A particle in a polyiamond of 42 triangles

·· ·· ·· ·· ·· ·· ▼A ▲B ·· ·· ··
·· ·· ·· ·· ▲C ▼D ▲E ▼F ·· ·· ··
·· ▲G ▼H ▲I ▼J ▲K ▼L ▲M ▼N ▲O ··
▲P ▼Q ▲R ▼S ▲T ▼U ▲V ▼W ▲X ▼Y ▲Z
▼a ▲b ▼c ▲d ▼e ▲f ▼g ▲h ▼i ▲j ··
▲k ▼l ▲m ▼n ▲o ▼p ·· ·· ·· ·· ··

These equilateral triangles of side 1 are joined along their common edges. Bound the lowest eigenvalue λ₁ of the continuum −∇² with hard walls. How fast do the bounds converge?

Bounds are rounded outwards (lower ones down, upper ones up), and the tabulated levels μ are rounded down. Gaps and errors come from the printed numbers.

The area is 21√3/2, so Faber–Krahn gives λ₁ ≥ 0.9990. Along the three lattice directions, chord lengths ℓ are at most (6, 6, 4) in T and U; (6, 5, 4) in K, L, R, S, d and e; (5, 5, 4) in I, J and c. Each chord costs at least π²/ℓ², |∇ψ|² is 2/3 of the three squared derivatives' sum, and no triangle, listed or not, has a smaller Σ1/ℓ² than the first, so λ₁ ≥ (2π²/3)(1/36 + 1/36 + 1/16) ≥ 0.7767.

Crouzeix–Raviart functions are linear on each triangle and match only at edge midpoints. Their lowest level μ obeys μu = 16u − 4s, where s sums u over the other edges of an edge's two triangles. By Collatz–Wielandt, the largest s/u for any positive u on the 52 inner edges bounds μ from below:

edge | u | s | s/u ≤
AB | 2 | 7 | 3.500
BF | 7 | 2 + 21 = 23 | 3.286
CD | 17 | 39 + 23 = 62 | 3.648
CJ | 39 | 17 + 59 + 69 = 145 | 3.718
DE | 23 | 17 + 21 + 46 = 84 | 3.653
EF | 21 | 7 + 23 + 46 = 76 | 3.620
EL | 46 | 23 + 21 + 70 + 57 = 171 | 3.718
GH | 18 | 26 + 40 = 66 | 3.667
GQ | 26 | 18 + 25 + 52 = 95 | 3.654
HI | 40 | 18 + 59 + 71 = 148 | 3.700
IJ | 59 | 39 + 40 + 71 + 69 = 219 | 3.712
IS | 71 | 40 + 59 + 75 + 90 = 264 | 3.719
JK | 69 | 39 + 59 + 70 + 88 = 256 | 3.711
KL | 70 | 46 + 69 + 88 + 57 = 260 | 3.715
KU | 88 | 69 + 70 + 97 + 90 = 326 | 3.705
LM | 57 | 46 + 70 + 36 + 60 = 212 | 3.720
MN | 36 | 57 + 60 + 14 = 131 | 3.639
MW | 60 | 57 + 36 + 75 + 55 = 223 | 3.717
NO | 14 | 36 + 16 = 52 | 3.715
OY | 16 | 14 + 32 + 13 = 59 | 3.688
PQ | 25 | 26 + 14 + 52 = 92 | 3.680
Pa | 14 | 25 + 26 = 51 | 3.643
QR | 52 | 26 + 25 + 75 + 66 = 192 | 3.693
RS | 75 | 71 + 52 + 66 + 90 = 279 | 3.720
Rc | 66 | 52 + 75 + 51 + 67 = 245 | 3.713
ST | 90 | 71 + 75 + 97 + 91 = 334 | 3.712
TU | 97 | 88 + 90 + 91 + 90 = 359 | 3.702
Te | 91 | 90 + 97 + 77 + 74 = 338 | 3.715
UV | 90 | 88 + 97 + 75 + 74 = 334 | 3.712
VW | 75 | 60 + 90 + 74 + 55 = 279 | 3.720
Vg | 74 | 90 + 75 + 63 + 44 = 272 | 3.676
WX | 55 | 60 + 75 + 32 + 35 = 202 | 3.673
XY | 32 | 16 + 55 + 35 + 13 = 119 | 3.719
Xi | 35 | 55 + 32 + 26 + 17 = 130 | 3.715
YZ | 13 | 16 + 32 = 48 | 3.693
ab | 26 | 14 + 51 + 30 = 95 | 3.654
bc | 51 | 66 + 26 + 30 + 67 = 189 | 3.706
bl | 30 | 26 + 51 + 14 + 20 = 111 | 3.700
cd | 67 | 66 + 51 + 77 + 54 = 248 | 3.702
de | 77 | 91 + 67 + 54 + 74 = 286 | 3.715
dn | 54 | 67 + 77 + 28 + 28 = 200 | 3.704
ef | 74 | 91 + 77 + 63 + 42 = 273 | 3.690
fg | 63 | 74 + 74 + 42 + 44 = 234 | 3.715
fp | 42 | 74 + 63 + 19 = 156 | 3.715
gh | 44 | 74 + 63 + 26 = 163 | 3.705
hi | 26 | 35 + 44 + 17 = 96 | 3.693
ij | 17 | 35 + 26 = 61 | 3.589
kl | 14 | 30 + 20 = 50 | 3.572
lm | 20 | 30 + 14 + 28 = 72 | 3.600
mn | 28 | 54 + 20 + 28 = 102 | 3.643
no | 28 | 54 + 28 + 19 = 101 | 3.608
op | 19 | 42 + 28 = 70 | 3.685

So μ ≥ 16 − 4×93/25 = 28/25, from RS and VW. Liu's bound 1/λ₁ ≤ 1/μ + (0.1893h)² allows for what such functions miss on triangles of side h. With h = 1 it gives λ₁ ≥ 1.076. From above, take a continuous piecewise linear ψ with these values on the lattice with h = 1/2, where dots lie on the wall:

                         ·   ·   ·
                           ·   0   ·
                     ·   ·   ·   0   ·
                   ·   3   3   2   ·
         ·   ·   ·   6   8   6   ·   ·   ·
       ·   4   7  10  13  12   9   5   2   ·
     ·   6  11  14  17  17  14  10   6   3   ·
   ·   5  11  16  19  19  17  13   9   4   1   ·
 ·   4   9  14  18  19  17  14   9   5   ·   ·   ·
   ·   5  10  14  16  15  11   7   4   2   ·
     ·   6   9  11  11   7   ·   ·   ·   ·   ·
   ·   2   4   5   6   4   ·
 ·   ·   ·   ·   ·   ·   ·

With Σψ² = 6764 and Σψψ′ = 18593 over neighbouring pairs, λ₁ ≤ 32(20292 − 18593)/(20292 + 18593) ≤ 1.399. On finer meshes, the same two methods give:

h | edges | μ | lower | upper | gap/upper | time
1/2 | 230 | 1.2650 | 1.2508 | 1.3855 | 9.7% | 20 ms
1/4 | 964 | 1.296347 | 1.29259 | 1.33877 | 3.4% | 40 ms
1/8 | 3944 | 1.30804 | 1.30708 | 1.32359 | 1.2% | 0.1 s
1/16 | 15952 | 1.3124518 | 1.312210 | 1.318342 | 0.47% | 1.3 s (also bounding λ₂ to λ₅)

Given λ₂ ≥ 2.57 from the last mesh, Lehmann–Goerisch with 3281 quartic functions narrows this to 1.315244 ≤ λ₁ ≤ 1.315270.

Against λ₁ ≈ 1.315257, halving h divides the lower bound's error by 2.84, 2.77 and 2.68 in turn, and the upper bound's by 2.99, 2.82 and 2.70. The widest corners are 300°, where ψ grows as r^(3/5), so the factor should tend to 2^(6/5) = 2.30 rather than 4.